Weighted Anderson clusters for the spin-½ Heisenberg ladder with unequal diagonals

Each cell n ∈ ℤ has spins aₙ and bₙ of length ½ (ħ = 1), and

H = Σₙ [aₙ·aₙ₊₁ + bₙ·bₙ₊₁ + 0.5 aₙ·bₙ − aₙ·bₙ₊₁ + 2 bₙ·aₙ₊₁].

Bound the ground-state energy per cell, e, by sharing each coupling among its copies in a finite cluster, equally and then optimally.

Gaps come from the printed, rounded bounds.

If the translates of K add up to H, then e is at least K's lowest level. All bounds are verified and rounded outwards. On the consecutive sites a₁, b₁, a₂, b₂ (written a₁…b₂), equal shares give

K = a₁·a₂ + b₁·b₂ + (1/4) (a₁·b₁ + a₂·b₂) − a₁·b₂ + 2 b₁·a₂.

For total spin 1, with a₁ + b₁ and a₁ + b₁ + a₂ of lengths (0, ½), (1, ½) or (1, 3/2), the matrix is [[−1/8, 5√3/12, √6/3], [5√3/12, −35/24, √2/12], [√6/3, √2/12, 17/24]]. The sectors of K begin at −(7 + 2√7)/8 ≈ −1.536 for total spin 0 (2 multiplets), −(2 + 3√17)/8 ≈ −1.7962 for 1 (3) and 0.875 for 2 (1). So e ≥ −1.797.

On a₁…a₃, equal shares give

K = (1/2) (a₁·a₂ + a₂·a₃) + b₁·b₂ + (1/4) (a₁·b₁ + a₂·b₂) − a₁·b₂ + b₁·a₂ + b₂·a₃.

The sectors of K begin at −1.817 for total spin ½ (5 multiplets), −0.932 for 3/2 (4) and 0.875 for 5/2 (1). So e ≥ −1.817.

The lowest multiplet has ⟨a₁·a₂⟩ = 0.01 and ⟨a₂·a₃⟩ = −0.38; ⟨a₁·b₁⟩ = −0.07 and ⟨a₂·b₂⟩ = 0.20; ⟨b₁·a₂⟩ = −0.599 and ⟨b₂·a₃⟩ = −0.563. To first order, moving part of a positive coupling to a copy with a higher mean raises the level, though the joint optimum need not follow this for every copy. Optimizing and rounding gives

K = 0.75 a₁·a₂ + 0.25 a₂·a₃ + b₁·b₂ + 0.5 a₂·b₂ − a₁·b₂ + 1.5 b₁·a₂ + 0.5 b₂·a₃.

The sectors of K begin at −1.75202 for total spin ½, −1.305 for 3/2 and 0.875 for 5/2. So e ≥ −1.753. This cluster's −1.752 in the table below uses the shares before rounding.

Matrix-product states of bond dimension χ give e ≤ −1.537 (χ = 2), −1.633 (χ = 4), −1.6468 (χ = 8), −1.64724 (χ = 16) and −1.64726 (χ = 32 to 48). For 13 of the 21 clusters tried, picked by their results, the table has the lower bound with equal shares, that level's total spin, and the bound with optimized shares. A gap is the distance to −1.64726 as a fraction of |e| ≈ 1.64726.

cluster | spins | states | equal shares | total spin | gap | optimized | gap | time
a₁…b₂ | 4 | 16 | −1.797 | 1 | 9.1% | −1.797 | 9.1% | 0.01 s
a₁…a₃ | 5 | 32 | −1.817 | ½ | 10% | −1.752 | 6.4% | 0.01 s
a₁…b₃ | 6 | 64 | −1.752 | 0 | 6.4% | −1.752 | 6.4% | 0.01 s
a₁…a₄ | 7 | 128 | −1.716 | ½ | 4.2% | −1.680 | 2.0% | 0.03 s
a₁…b₄ | 8 | 256 | −1.668 | 0 | 1.3% | −1.658 | 0.65% | 0.06 s
a₁…a₅ | 9 | 512 | −1.694 | ½ | 2.8% | −1.6568 | 0.58% | 0.1 s
a₁…b₅ | 10 | 1024 | −1.666 | 1 | 1.1% | −1.6518 | 0.28% | 0.4 s
a₁…a₆ | 11 | 2048 | −1.682 | ½ | 2.1% | −1.6515 | 0.26% | 1 s
b₁…b₆ | 11 | 2048 | −1.682 | ½ | 2.1% | −1.6515 | 0.26% | 1 s
a₁…b₆ | 12 | 4096 | −1.663 | 0 | 0.96% | −1.6504 | 0.19% | 6 s
b₁…a₇ | 12 | 4096 | −1.691 | 0 | 2.7% | −1.6515 | 0.26% | 7 s
a₁…a₇ | 13 | 8192 | −1.675 | ½ | 1.7% | −1.6491 | 0.11% | 7 s
a₁…b₇ | 14 | 16384 | −1.659 | 0 | 0.71% | −1.64806 | 0.049% | 12 s

So −1.64806 ≤ e ≤ −1.64726. The lower bound comes from the row a₁…b₇, by a separate certificate that is not printed. Optimized, a₁…b₄ already beats the −1.659 of 14 spins with equal shares. On b₁…b₆ optimizing gains 0.0305. With the rest kept equal, reweighting aₙ·aₙ₊₁ and bₙ·bₙ₊₁ alone recovers 13% of the unrounded gain; aₙ·bₙ alone, 17%; aₙ·bₙ₊₁ alone, 13%; bₙ·aₙ₊₁ alone, 40% (separate gains need not add up).

On a₁…b₇, the rounded shares below, listed from left to right, prove e ≥ −1.6483. This cluster's −1.64806 in the table above uses the shares before rounding. At the optimum, some state of the lowest level gives all copies of a term one mean. The means are uncertified.

term | copies' means at equal shares | new shares | common mean at the optimum | trial state
aₙ·aₙ₊₁ | −0.10, −0.17, −0.14, −0.15, −0.15, −0.16 | 0.04, 0.18, 0.28, 0.27, 0.18, 0.05 | −0.148 | −0.148
bₙ·bₙ₊₁ | −0.16, −0.15, −0.15, −0.14, −0.17, −0.10 | 0.05, 0.18, 0.27, 0.29, 0.17, 0.04 | −0.148 | −0.148
aₙ·bₙ | 0.06, 0.11, 0.10, 0.10, 0.10, 0.11, 0.06 | 0.02, 0.06, 0.11, 0.13, 0.11, 0.05, 0.02 | 0.102 | 0.103
aₙ·bₙ₊₁ | 0.11, 0.05, 0.06, 0.06, 0.05, 0.11 | −0.09, −0.15, −0.26, −0.25, −0.16, −0.09 | 0.055 | 0.053
bₙ·aₙ₊₁ | −0.69, −0.65, −0.67, −0.67, −0.65, −0.69 | 0.03, 0.4, 0.57, 0.58, 0.39, 0.03 | −0.674 | −0.675

Periodic rings have the uncertified energies per cell −1.6502 for 6 cells (below [−1.64806, −1.64726]), −1.647166 for 7 (above) and −1.6469 for 8 (above).

With coupling J on bₙ·aₙ₊₁, the cluster a₁…a₃ has these rounded best shares. The upper bounds use χ ≤ 16.

J | equal-share bound | shares of aₙ·aₙ₊₁ | aₙ·bₙ | bₙ·aₙ₊₁ | e ≥ | e ≤
0.5 | −1.403 | 0.5, 0.5 | −0.25, 0.75 | 1, −0.5 | −1.344 | −1.091
1 | −1.414 | 0.5, 0.5 | −0.5, 1 | 1, 0 | −1.287 | −1.062
3 | −2.460 | 0.75, 0.25 | 0.25, 0.25 | 1.5, 1.5 | −2.428 | −2.348
4 | −3.159 | 0.75, 0.25 | 0.25, 0.25 | 1.75, 2.25 | −3.137 | −3.073